Proving the ground-state spin of a dimer of corner-sharing t₂g ions with nine electrons as the crystal field varies

The cluster has six orbitals and nine electrons, with model parameters in eV:
- ions A and B: orbitals xz, yz and xy at ε = 0, with yz and xy raised by 0.5; U = 4, J = 0.8
Each atom has Σ εᵢnᵢ + U Σ nᵢ↑nᵢ↓, plus Kanamori's (U − 5J/2)nᵢnⱼ − 2J Sᵢ·Sⱼ + J(c†ᵢ↑c†ᵢ↓cⱼ↓cⱼ↑ + h.c.) for each pair of its orbitals. The hopping −t Σσ (c†ᵢσ cⱼσ + h.c.) has t = 0.2 for A(xz)–B(xz) and A(yz)–B(yz).

Let H(λ) be this Hamiltonian with λ eV added to the levels of A(yz) and B(yz). E(S) is the finite model's lowest energy with nine electrons and total spin S. Which spin is lowest at each point of 0 ≤ λ ≤ 1?

Lower bounds are rounded down (after a tiny safety margin that can shift even round values), intervals where the spin is proved are rounded inwards, and those that contain a crossing outwards. Percentages come from the printed intervals.

Values on a grid prove nothing in between, but each E is a minimum of functions linear in λ, and so is concave. It therefore lies above the chord through any two lower bounds, between their points, and below the straight line ⟨H(λ)⟩ of any one trial state, whose slope is that state's occupation of the raised orbitals. The lower bounds below come from verified Cholesky factorizations (the numbers of multiplets are 70 for S = 1/2 and 20 for S = 3/2; 0.09 s in all), and the lines from the lowest state at each point, rounded upwards.

λ | E(1/2) ≥ | line above E(1/2) | E(3/2) ≥ | line above E(3/2)
0 | 39.9834 | 39.9835 + 3.0001λ | 39.8999 | 39.9001 + 3.0001λ
0.15 | 40.3618 | 40.0615 + 2.0025λ | 40.3499 | 39.9001 + 3.0001λ
0.2 | 40.4619 | 40.0616 + 2.0023λ | 40.4999 | 39.9393 + 2.804λ
0.5 | 41.0625 | 40.0618 + 2.0017λ | 41.0999 | 40.1001 + 2.0001λ
1 | 42.0631 | 40.0622 + 2.0011λ | 42.0999 | 40.1001 + 2.0001λ

Between λ = 0.15 and 0.2, the chord under E(1/2) minus the line 39.9001 + 3.0001λ above E(3/2) goes from 0.011685 to −0.03822, which gives S = 3/2 from 0.15 up to 0.16170. Between λ = 0.2 and 0.15, the chord under E(3/2) minus the line 40.0616 + 2.0023λ above E(1/2) goes from 0.03784 to −0.012045, which gives S = 1/2 from 0.2 down to 0.163. The points were chosen one at a time, each near the middle of a long stretch that was still open. Using every interval's chords and the lines from its two ends, they decide this much:

point added | proved | share of the range left open
0 and 1 | S = 3/2 on (0, 0.09); S = 1/2 on (0.82, 1) | 73%
0.5 | S = 3/2 on (0, 0.09); S = 1/2 on (0.41, 1) | 32%
0.2 | S = 3/2 on (0, 0.137); S = 1/2 on (0.163, 1) | 2.6%
0.15 | S = 3/2 on (0, 0.1617); S = 1/2 on (0.16201, 1) | 0.031%

The quartet and the doublet cross somewhere in 0.16170 ≤ λ ≤ 0.16201. At λ = 0.15 their lines' slopes are 3.0001 and 2.0025, so raising λ favours the doublet.